Uncertainty principles compared for a linear-plus-quadratic potential in two dimensions

A particle in two dimensions has H = −∇² + V with V = 2r² + 4r (ħ²/2m = 1). E₀ is its lowest energy with angular momentum ℓ = 1. Find which inequalities for the kinetic energy T bound E₀, and how well.

Bounds are rounded outwards (lower ones down, upper ones up). Gaps and percentages come from the rounded numbers as printed.

Writing ψ = re^(iθ)f(r) makes f a radial function in 4 dimensions, with ∇²f = f″ + 3f′/r and weight r³.

The radial field r^q has divergence (q + 3)r^(q − 1), so Cauchy–Schwarz gives 4T⟨r^(2q)⟩ ≥ (q + 3)²⟨r^(q − 1)⟩². The power means ⟨r^k⟩^(1/k) grow with k.

Hardy, q = −1. T ≥ ⟨1/r²⟩, so H ≥ U = 2r² + 4r + 1/r², and
  r²(U − 52/9) = 2r⁴ + 4r³ − 52r²/9 + 1 = (r − 2/3)²(2r² + 20r/3 + 20/9) + 1/81 ≥ 0
gives E₀ ≥ 52/9 > 5.777.

Coulomb, q = 0. With s = 1/⟨1/r⟩, T ≥ 9/(4s²), while ⟨r²⟩ ≥ s² and ⟨r⟩ ≥ s. So ⟨H⟩ ≥ F = 2s² + 4s + 9/(4s²), and
  s²(F − 159/20) = 2s⁴ + 4s³ − 159s²/20 + 9/4 = (s − 5/6)²(2s² + 22s/3 + 226/495) + (961/396)(s − 83/93)² ≥ 0
gives E₀ ≥ 159/20 = 7.95.

Intermediate, q = 1/2. With s = ⟨r⟩, ⟨1/√r⟩² ≥ 1/s and T ≥ 49/(16s²), while ⟨r²⟩ ≥ s² and ⟨r⟩ = s. So ⟨H⟩ ≥ F = 2s² + 4s + 49/(16s²), and
  s²(F − 71/8) = 2s⁴ + 4s³ − 71s²/8 + 49/16 = (s − 7/8)²(2s² + 15s/2 + 111/160) + (81/40)(s − 161/144)² ≥ 0
gives E₀ ≥ 71/8 = 8.875.

Heisenberg, q = 1. With s = √⟨r²⟩, T ≥ 4/s². But ⟨r⟩ ≤ s points the wrong way for 4r, so the minimum of 2s² + 4s + 4/s², about 10.00, is not shown to be a bound. Numerically it lies above E₀.

Upper bound. The mean energy of any trial state is at least E₀. The state f = e^(−a²r²/2) has ⟨rⁿ⁺²⟩/⟨rⁿ⟩ = (n + 4)/(2a²) and ⟨r⟩ = 3√π/(4a), and kinetic energy 2a². So ⟨H⟩ = 2a² + 4/a² + 3√π/a, which has a minimum near a = 1.40, and a = 7/5 gives E₀ ≤ 98/25 + 100/49 + 15√π/7 < 9.759.

So 8.875 ≤ E₀ ≤ 9.759, a gap of 9.1% of the height above the bottom of the well. Numerically (uncertified) E₀ ≈ 9.7530. On the same scale the lower bounds 5.777, 7.950 and 8.875 miss it by 41%, 18% and 9.0%, and the upper by 0.062%.